Order of two Bloch levels at Γ in a hexagonal lattice with space group P6₃/m

A particle in the infinite continuum has H = −∇² + V, with

V = 0.5 C₁ + 0.3 C₂
C₁ = [sin x − sin y − sin(x − y)] sin z
C₂ = [sin(2x − y) − sin(x − 2y) − sin(x + y)] sin 3z

The coordinates are the phases bᵢ·r of the cell's reciprocal basis, so ∇² = ∂x² + ∂x∂y + ∂y² + 0.25∂z², with energies in units of ħ²b₁²/2m. Reciprocal vectors G = (h, j, l) have integer entries, and |G|² = h² + hj + j² + 0.25l².

At Bloch vector k = (0, 0, 0), sector A is even under (x, y, z) → (−y, x − y, −z + π), and odd under (−x, −y, −z). Sector B is even under (y, −x + y, −z), and odd under (−x, −y, z + π). Bound their lowest levels, E_A and E_B, and Δ = E_B − E_A.

Bounds are rounded outwards (lower ones down, upper ones up). Percentages, and bounds on Δ for this V, come from the printed numbers.

Term by term V ≥ −(0.5×3 + 0.3×3) = −2.4, and subdividing the cell proves V ≥ v = −1.3.

Sector A has symmetrized waves of kinetic energy 0.25, 1, 1.25, …, of which ten are needed.

function | kinetic energy t | mean square
f₁ = sin z | 0.25 | 1/2
f₂ = sin x − sin y − sin(x − y) | 1 | 3/2
f₃ = [cos x + cos y + cos(x − y)] sin z | 1.25 | 3/4
f₄ = [sin x − sin y − sin(x − y)] cos 2z | 2 | 3/4
f₅ = [cos(2x − y) + cos(x − 2y) + cos(x + y)] sin z | 3.25 | 3/4
f₆ = [sin(2x − y) − sin(x − 2y) − sin(x + y)] cos 2z | 4 | 3/4
f₇ = [cos 2x + cos 2y + cos(2x − 2y)] sin z | 4.25 | 3/4
f₈ = [sin(2x − y) − sin(x − 2y) − sin(x + y)] cos 4z | 7 | 3/4
f₉ = [cos(3x − y) + cos(2x − 3y) + cos(x + 2y)] sin 3z | 9.25 | 3/4
f₁₀ = [cos(3x − 2y) + cos(2x + y) + cos(x − 3y)] sin 3z | 9.25 | 3/4

C₁f₁ = (1/2) f₂ − (1/2) f₄
C₂f₁ = (1/2) f₆ − (1/2) f₈
Vf₁ = 0.25 f₂ − 0.25 f₄ + 0.15 f₆ − 0.15 f₈
C₁f₂ = (3/2) f₁ − f₃ + f₅ − (1/2) f₇
C₂f₂ = −(1/2) f₉ + (1/2) f₁₀
Vf₂ = 0.75 f₁ − 0.5 f₃ + 0.5 f₅ − 0.25 f₇ − 0.15 f₉ + 0.15 f₁₀

So f₁ has energy θ = 0.25, and squared couplings (after normalization) w₂ = 0.25²×3 = 0.1875, w₄ = 0.25²×(3/2) = 0.09375, w₆ = 0.15²×(3/2) = 0.03375 and w₈ = 0.15²×(3/2) = 0.03375. Orthogonal to f₁ and f₂, H ≥ t + v ≥ 1.25 − 1.3 = −0.05. So E = −0.239 is a lower bound if the Schur complement of H − E on f₁ and f₂ is nonnegative. Each other function lowers that by at most the product of its couplings over t + v − E, which leaves 1/2 × [[a, b], [b, c]], with
a = 0.489 − 0.09375/0.939 − 0.03375/2.939 − 0.03375/5.939 ≥ 0.3719
c = 3.717 − 0.375/0.189 − 0.375/2.189 − 0.09375/3.189 − 0.0675/8.189 ≥ 1.5239
b = 0.75
As a > 0 and ac ≥ b², E_A ≥ −0.239. From above, f₁ + u f₂ has energy (0.25 + 1.5 u + 3 u²)/(1 + 3 u²), and u = −0.26 gives E_A ≤ 0.053.

Sector B starts at t = 0.25, 1.25, 2, …, of which 15 are needed.

function | t | mean square
g₁ = cos z | 0.25 | 1/2
g₂ = [cos x + cos y + cos(x − y)] cos z | 1.25 | 3/4
g₃ = [sin x − sin y − sin(x − y)] sin 2z | 2 | 3/4
g₄ = cos 3z | 2.25 | 1/2
g₅ = [cos(2x − y) + cos(x − 2y) + cos(x + y)] cos z | 3.25 | 3/4
g₆ = [cos x + cos y + cos(x − y)] cos 3z | 3.25 | 3/4
g₇ = [sin(2x − y) − sin(x − 2y) − sin(x + y)] sin 2z | 4 | 3/4
g₈ = [cos 2x + cos 2y + cos(2x − 2y)] cos z | 4.25 | 3/4
g₉ = [cos(2x − y) + cos(x − 2y) + cos(x + y)] cos 3z | 5.25 | 3/4
g₁₀ = [cos 2x + cos 2y + cos(2x − 2y)] cos 3z | 6.25 | 3/4
g₁₁ = [sin(2x − y) − sin(x − 2y) − sin(x + y)] sin 4z | 7 | 3/4
g₁₂ = [cos(3x − y) + cos(2x − 3y) + cos(x + 2y)] cos z | 7.25 | 3/4
g₁₃ = [cos(3x − 2y) + cos(2x + y) + cos(x − 3y)] cos z | 7.25 | 3/4
g₁₄ = [cos(3x − y) + cos(2x − 3y) + cos(x + 2y)] cos 5z | 13.25 | 3/4
g₁₅ = [cos(3x − 2y) + cos(2x + y) + cos(x − 3y)] cos 5z | 13.25 | 3/4

C₁g₁ = (1/2) g₃
C₂g₁ = (1/2) g₇ + (1/2) g₁₁
Vg₁ = 0.25 g₃ + 0.15 g₇ + 0.15 g₁₁
C₁g₃ = (3/4) g₁ − (1/2) g₂ − (3/4) g₄ + (1/2) g₅ + (1/2) g₆ − (1/4) g₈ − (1/2) g₉ + (1/4) g₁₀
C₂g₃ = −(1/4) g₁₂ + (1/4) g₁₃ + (1/4) g₁₄ − (1/4) g₁₅
Vg₃ = 0.375 g₁ − 0.25 g₂ − 0.375 g₄ + 0.25 g₅ + 0.25 g₆ − 0.125 g₈ − 0.25 g₉ + 0.125 g₁₀ − 0.075 g₁₂ + 0.075 g₁₃ + 0.075 g₁₄ − 0.075 g₁₅

Here θ = 0.25, and w₃ = 0.25²×(3/2) = 0.09375, w₇ = 0.15²×(3/2) = 0.03375 and w₁₁ = 0.15²×(3/2) = 0.03375. Keeping g₁ and g₃, with E = −0.089 below 1.25 − 1.3:
a = 0.339 − 0.03375/2.789 − 0.03375/5.789 ≥ 0.321
c = 3.1335 − 0.09375/0.039 − 0.140625/1.039 − 0.1875/2.039 − 0.0234375/3.039 − 0.09375/4.039 − 0.0234375/5.039 − 0.016875/6.039 − 0.016875/12.039 ≥ 0.4625
b = 0.375
As a > 0 and ac ≥ b², E_B ≥ −0.089. From above, g₁ + u g₃ has energy (0.25 + 0.75 u + 3 u²)/(1 + 1.5 u²), and u = −0.14 gives E_B ≤ 0.198.

So far −0.142 ≤ Δ ≤ 0.437, which leaves the order open. Now let P project on a sector's n functions of least kinetic energy, listed above or not. Ritz's upper bound ignores the rest. Schur's lower bound keeps the couplings to them, but lowers V to −1.3 among them. Aronszajn's lowers W = V + 1.3 ≥ 0 to WP(PWP)⁻¹PW, and also bounds the second level, which Temple's inequality needs.

sector | n | Ritz (upper) | Schur | Aronszajn | Temple | (upper − best lower)/splitting | time
A | 1 | 0.25 | −0.57 | −0.44 | no bound | 314% | 3 ms
A | 3 | 0.04 | −0.12 | −0.10 | −0.20 | 64% | 4 ms
A | 8 | −0.026 | −0.045 | −0.044 | −0.102 | 8.2% | 5 ms
A | 19 | −0.03896 | −0.03992 | −0.03990 | −0.04725 | 0.43% | 9 ms
A | 45 | −0.039747 | −0.039792 | −0.039792 | −0.040360 | 0.021% | 11 ms
A | 102 | −0.03978777 | −0.03978795 | −0.03978795 | −0.03979238 | 8.2×10⁻⁵% | 33 ms
B | 1 | 0.25 | −0.06 | −0.06 | no bound | 141% | 4 ms
B | 3 | 0.197 | 0.170 | 0.171 | 0.094 | 12% | 4 ms
B | 7 | 0.1853 | 0.1783 | 0.1784 | 0.1475 | 3.1% | 5 ms
B | 17 | 0.179744 | 0.179644 | 0.179645 | 0.178705 | 0.045% | 6 ms
B | 41 | 0.1796613 | 0.1796543 | 0.1796543 | 0.1795553 | 0.0032% | 9 ms
B | 91 | 0.17965507 | 0.17965488 | 0.17965488 | 0.17965089 | 8.7×10⁻⁵% | 23 ms

Hence 0.21944265 ≤ Δ ≤ 0.21944302, and A is lower. Among all the levels at this k (uncertified), E_A is band 2 and E_B is band 3.

First-order perturbation theory gives Δ = 0, missing the splitting. Second order gives 0.25 − 0.1875/0.75 − 0.09375/1.75 − 0.03375/3.75 − 0.03375/6.75 ≈ −0.0676 for A, which is provably too low, by about 13% of |Δ|. For B it gives 0.25 − 0.09375/1.75 − 0.03375/3.75 − 0.03375/6.75 ≈ 0.1824, which is provably too high, by about 1.3% of |Δ|.

By Hellmann–Feynman, ⟨C⟩ is a level's slope in that term's amplitude. Every term has mean 0 in f₁ and g₁. The means in the converged states are uncertified, and the last column is proved.

term | mean in state A | in state B | Δ without the term
C₁ | −1.02 | −0.24 | [−0.000001, 0.000001]
C₂ | −0.06 | −0.09 | [0.223, 0.224]